The magnetization curve of the spin-(½, 5/2, ½) XX chain of linked triangles with single-ion anisotropy

Each cell n ∈ ℤ has spins aₙ, bₙ and cₙ of lengths ½, 5/2 and ½ (ħ = 1), and

H = H₀ − h Sᶻ_total, with H₀ = Σₙ [aˣₙbˣₙ + aʸₙbʸₙ + bˣₙcˣₙ + bʸₙcʸₙ + aˣₙcˣₙ + aʸₙcʸₙ + cˣₙaˣₙ₊₁ + cʸₙaʸₙ₊₁ + (bᶻₙ)²].

Bound M, the ground state's Sᶻ per cell, for h ≥ 0.

Bounds on energies, M and h are rounded outwards (lower ones down, upper ones up). Widths come from the printed bounds.

Let e(h) be the ground-state energy per cell. At h = 4.4, the translates of

K = 0.15 (aˣ₁bˣ₁ + aʸ₁bʸ₁) + 0.85 (aˣ₂bˣ₂ + aʸ₂bʸ₂) + bˣ₁cˣ₁ + bʸ₁cʸ₁ + aˣ₁cˣ₁ + aʸ₁cʸ₁ + cˣ₁aˣ₂ + cʸ₁aʸ₂ + 0.55 (bᶻ₁)² + 0.45 (bᶻ₂)² − 0.15 aᶻ₁ − 4.25 aᶻ₂ − 2.45 bᶻ₁ − 1.95 bᶻ₂ − 4.4 cᶻ₁

add up to H. The lowest sectors of K begin at −9.146 for total Sᶻ = 7/2 (20 states), −9.25973 for 9/2 (12), −9.229 for 11/2 (5) and −9.15 for 13/2 (1). So e(4.4) ≥ −9.2598.

Below, L ≤ e comes in the same way from clusters of up to eight spins, with optimized weights. These are separate certificates, which are not printed, and L(4.4) = −9.25593 improves on the bound from K. A matrix-product state with ⟨H₀⟩ ≤ ε and magnetization m (both rounded safely) gives e ≤ U = ε − hm, rounded up. Reversing all spins shows that M ≥ 0 for h > 0. A ground state at h is a trial state at h′, so (h′ − h)M ≤ U(h) − L(h′), and the best h′ on each side gives the last column. A cluster certificate proves M = 3.5 for h > 4.550.

h | ε | m | U | L | proved M
0 | −2.266 | 0 | −2.266 | −2.298 | within ±0.29
0.4 | −2.1575 | 0.5 | −2.3575 | −2.38 | 0.14 to 0.55
0.8 | −2.1575 | 0.5 | −2.5575 | −2.574 | 0.44 to 0.78
1.2 | −1.6523 | 0.9936 | −2.8446 | −2.868 | 0.67 to 1.33
1.6 | −0.9681 | 1.5 | −3.3681 | −3.3727 | 1.25 to 1.51
2 | −0.9681 | 1.5 | −3.9681 | −3.9702 | 1.488 to 1.509
2.4 | −0.9681 | 1.5 | −4.5681 | −4.5716 | 1.49 to 1.76
2.8 | 1.006 | 2.2385 | −5.2618 | −5.2717 | 1.72 to 2.49
3.2 | 1.7446 | 2.5 | −6.2554 | −6.25586 | 2.459 to 2.501
3.6 | 1.7446 | 2.5 | −7.2554 | −7.25558 | 2.4988 to 2.5003
4 | 1.7446 | 2.5 | −8.2554 | −8.25552 | 2.4995 to 2.5014
4.4 | 1.7446 | 2.5 | −9.2554 | −9.25593 | 2.49 to 3.24
4.8 | 6.25 | 3.5 | −10.55 | −10.55 | 3.5

The trial energy −2.1575 − 0.5h exceeds L(0.4) by at most 0.0225 and L(0.8) by at most 0.0165, so 0.5 − 0.0225/(h − 0.4) ≤ M ≤ 0.5 + 0.0165/(0.8 − h) in between. For 0.5 ≤ h ≤ 0.7, this keeps M within 0.27 to 0.67, where 1/2 is 1/7 of saturation. The trial state at h = 0.4 has, averaged over n, ⟨aᶻₙ⟩ = 0.139, ⟨bᶻₙ⟩ = 0.223, ⟨cᶻₙ⟩ = 0.139, ⟨aˣₙbˣₙ + aʸₙbʸₙ⟩ = −1.371, ⟨bˣₙcˣₙ + bʸₙcʸₙ⟩ = −1.371, ⟨aˣₙcˣₙ + aʸₙcʸₙ⟩ = 0.239, ⟨cˣₙaˣₙ₊₁ + cʸₙaʸₙ₊₁⟩ = −0.129 and ⟨(bᶻₙ)²⟩ = 0.475.

The trial energy −0.9681 − 1.5h exceeds L(1.6) by at most 0.0046 and L(2.4) by at most 0.0035, so 1.5 − 0.0046/(h − 1.6) ≤ M ≤ 1.5 + 0.0035/(2.4 − h) in between. For 1.8 ≤ h ≤ 2.2, this keeps M within 1.477 to 1.518, where 3/2 is 3/7 of saturation. The trial state at h = 1.6 has, averaged over n, ⟨aᶻₙ⟩ = 0.351, ⟨bᶻₙ⟩ = 0.798, ⟨cᶻₙ⟩ = 0.351, ⟨aˣₙbˣₙ + aʸₙbʸₙ⟩ = −0.965, ⟨bˣₙcˣₙ + bʸₙcʸₙ⟩ = −0.965, ⟨aˣₙcˣₙ + aʸₙcʸₙ⟩ = 0.132, ⟨cˣₙaˣₙ₊₁ + cʸₙaʸₙ₊₁⟩ = −0.047 and ⟨(bᶻₙ)²⟩ = 0.877.

The trial energy 1.7446 − 2.5h exceeds L(3.2) by at most 0.00046 and L(4.4) by at most 0.00053, so 2.5 − 0.00046/(h − 3.2) ≤ M ≤ 2.5 + 0.00053/(4.4 − h) in between. For 3.5 ≤ h ≤ 4.1, this keeps M within 2.4984 to 2.5018, where 5/2 is 5/7 of saturation. The trial state at h = 3.2 has, averaged over n, ⟨aᶻₙ⟩ = 0.453, ⟨bᶻₙ⟩ = 1.594, ⟨cᶻₙ⟩ = 0.453, ⟨aˣₙbˣₙ + aʸₙbʸₙ⟩ = −0.458, ⟨bˣₙcˣₙ + bʸₙcʸₙ⟩ = −0.458, ⟨aˣₙcˣₙ + aʸₙcʸₙ⟩ = 0.046, ⟨cˣₙaˣₙ₊₁ + cʸₙaʸₙ₊₁⟩ = −0.011 and ⟨(bᶻₙ)²⟩ = 2.626.

At h = 4, the rows 3.6 and 4.4 give (−7.25558 + 8.2554)/0.4 ≤ M ≤ (−8.2554 + 9.25593)/0.4. That interval depends on the cluster (a run of sites in the order a₁, b₁, c₁, a₂, …) as follows. The row a₁…b₂ beats the −9.2598 of K on the same cluster, because K has simple weights in place of the optimal ones.

best of up to three clusters of each length, by the sum of both L | L(3.6) | L(4.4) | M(4) | width, as a part of saturation | time
a₁…a₂ | −7.266 | −9.293 | 2.47 to 2.60 | 3.7% | 0.07 s
a₁…b₂ | −7.257 | −9.2566 | 2.4960 to 2.5030 | 0.20% | 0.3 s
b₁…a₃ | −7.25636 | −9.2565 | 2.4976 to 2.5028 | 0.15% | 0.3 s
b₁…b₃ | −7.25558 | −9.25593 | 2.4995 to 2.5014 | 0.054% | 1 s

The rounded table can't prove an exactly flat plateau, but it limits how wide one can be. A state of magnetization M has ⟨H₀⟩ ≥ L + hM for every row of the first table. To be a ground state it must lie at or below every trial energy, which is possible only between the fields listed here for chosen values of M.

M | ⟨H₀⟩ ≥ | lowest h | highest h
1/2 | −2.174 | (−2.174 + 2.266)/0.5 ≥ 0.18 | (−1.6523 + 2.174)/(0.9936 − 0.5) ≤ 1.06
3/2 | −0.9702 | (−0.9702 + 1.6523)/(1.5 − 0.9936) ≥ 1.34 | (1.006 + 0.9702)/(2.2385 − 1.5) ≤ 2.68
5/2 | 1.74448 | (1.74448 − 1.006)/(2.5 − 2.2385) ≥ 2.82 | (6.25 − 1.74448)/(3.5 − 2.5) ≤ 4.51